Moments of a positive wave function for a sextic potential on the half-line

(a) A particle on the half-line x > 0, with ψ(0) = 0, has H = −d²/dx² + V with V = x⁶/4 − x⁴/2 − 6x² (ħ²/2m = 1). E₀ is its lowest energy. Enclose E₀ by the method of Handy and Bessis, with no trial state.
(b) As in (a), with V = x⁶ − x⁴ − 6x².
(c) As in (a), with V = 4x⁶ − 2x⁴ − 6x².

Bounds are rounded outwards (lower ones down, upper ones up). Gaps and percentages come from the rounded numbers as printed.

(a) Writing ψ = xf(x) makes f a radial function in 3 dimensions, with ∇²f = f″ + 2f′/x and weight x².

The lowest eigenfunction f is positive, so μₙ = (x²ⁿ e^(x²/4 − x⁴/8), f) are moments of a positive measure; set μ₀ = 1. Moving H onto the test function gives Eμₙ = (H(x²ⁿ e^(x²/4 − x⁴/8)), f), which fixes each next moment.

Eμ₀ = −3μ₀/2 − 15μ₁/4 gives μ₁ = (−4E − 6)/15. Now μ₁ ≥ 0, that is E ≤ −1.5.

Eμ₁ = −6μ₀ − 7μ₁/2 − 7μ₂/4 gives μ₂ = (16E² + 80E − 276)/105. By Cauchy–Schwarz, μ₀μ₂ − μ₁² ≥ 0, that is 16E² + 108E − 549 ≥ 0. Its real zeros are near −10.135 and 3.39. It is negative on [−10.1, −1.5], so E₀ < −10.1.

Eμ₂ = −20μ₁ − 11μ₂/2 + μ₃/4 gives μ₃ = (64E³ + 672E² − 1584E − 9432)/105. By Cauchy–Schwarz, μ₁μ₃ − μ₂² ≥ 0, that is −64E⁴ − 752E³ + 580E² + 11712E + 9999 ≥ 0. Its real zeros are near −11.21365, −3.63, −0.949 and 4.04. It is negative for E ≤ −11.214, so E₀ > −11.214.

Eμ₃ = −42μ₂ − 15μ₃/2 + 9μ₄/4 gives μ₄ = (256E⁴ + 4608E³ + 16512E² − 71808E − 329328)/945. By Cauchy–Schwarz, μ₂μ₄ − μ₃² ≥ 0, that is −256E⁶ − 5312E⁵ − 13104E⁴ + 225984E³ + 593256E² − 2151972E − 5545071 ≥ 0. Its real zeros are near −12.2, −11.16397, −3.42, −2.55, 4.02 and 4.54. It is negative on [−11.163, −10.1], so E₀ < −11.163.

So −11.214 ≤ E₀ ≤ −11.163, a gap of 0.97% of the zero-point energy (5.24). Numerically (uncertified) E₀ ≈ −11.1775. On the same scale the lower bound misses it by 0.70%, and the upper bounds −1.500, −10.100 and −11.163 by 185%, 21% and 0.28%.

(b) The lowest eigenfunction f is positive, so μₙ = (x²ⁿ e^(x²/4 − x⁴/4), f) are moments of a positive measure; set μ₀ = 1. Moving H onto the test function gives Eμₙ = (H(x²ⁿ e^(x²/4 − x⁴/4)), f), which fixes each next moment.

Eμ₀ = −3μ₀/2 − 5μ₁/4 gives μ₁ = (−4E − 6)/5. Now μ₁ ≥ 0, that is E ≤ −1.5.

Eμ₁ = −6μ₀ − 7μ₁/2 + 11μ₂/4 gives μ₂ = (−16E² − 80E + 36)/55. By Cauchy–Schwarz, μ₀μ₂ − μ₁² ≥ 0, that is −32E² − 116E − 27 ≥ 0. Its real zeros are near −3.3750 and −0.250. It is negative for E ≤ −3.38, so E₀ > −3.38.

Eμ₂ = −20μ₁ − 11μ₂/2 + 27μ₃/4 gives μ₃ = (−64E³ − 672E² − 5136E − 4488)/1485. By Cauchy–Schwarz, μ₁μ₃ − μ₂² ≥ 0, that is −128E⁴ − 1104E³ + 4020E² + 21624E + 8163 ≥ 0. Its real zeros are near −10.1, −3.0577, −0.413 and 4.99. It is negative on [−3.05, −1.5], so E₀ < −3.05.

So −3.38 ≤ E₀ ≤ −3.05, a gap of 6.6% of the zero-point energy (5.03). Numerically (uncertified) E₀ ≈ −3.181. On the same scale the lower bound misses it by 4.0%, and the upper bounds −1.50 and −3.05 by 33% and 2.6%.

(c) The lowest eigenfunction f is positive, so μₙ = (x²ⁿ e^(x²/4 − x⁴/2), f) are moments of a positive measure; set μ₀ = 1. Moving H onto the test function gives Eμₙ = (H(x²ⁿ e^(x²/4 − x⁴/2)), f), which fixes each next moment.

Eμ₀ = 15μ₁/4 − 3μ₀/2 gives μ₁ = (4E + 6)/15. Now μ₁ ≥ 0, that is E ≥ −1.5.

Eμ₁ = −6μ₀ − 7μ₁/2 + 47μ₂/4 gives μ₂ = (16E² + 80E + 444)/705. By Cauchy–Schwarz, μ₀μ₂ − μ₁² ≥ 0, that is −64E² − 132E + 621 ≥ 0. Its real zeros are near −4.31 and 2.2500. It is negative for E ≥ 2.26, so E₀ < 2.26.

Eμ₂ = −20μ₁ − 11μ₂/2 + 79μ₃/4 gives μ₃ = (64E³ + 672E² + 18576E + 32328)/55695. By Cauchy–Schwarz, μ₁μ₃ − μ₂² ≥ 0, that is −256E⁴ − 1808E³ + 64180E² + 178248E − 201789 ≥ 0. Its real zeros are near −18.5, −3.50, 0.8681 and 14.0. It is negative on [−1.5, 0.86], so E₀ > 0.86.

So 0.86 ≤ E₀ ≤ 2.26, a gap of 25% of the zero-point energy (5.55). Numerically (uncertified) E₀ ≈ 1.445. On the same scale the lower bounds −1.50 and 0.86 miss it by 53% and 11%, and the upper by 15%.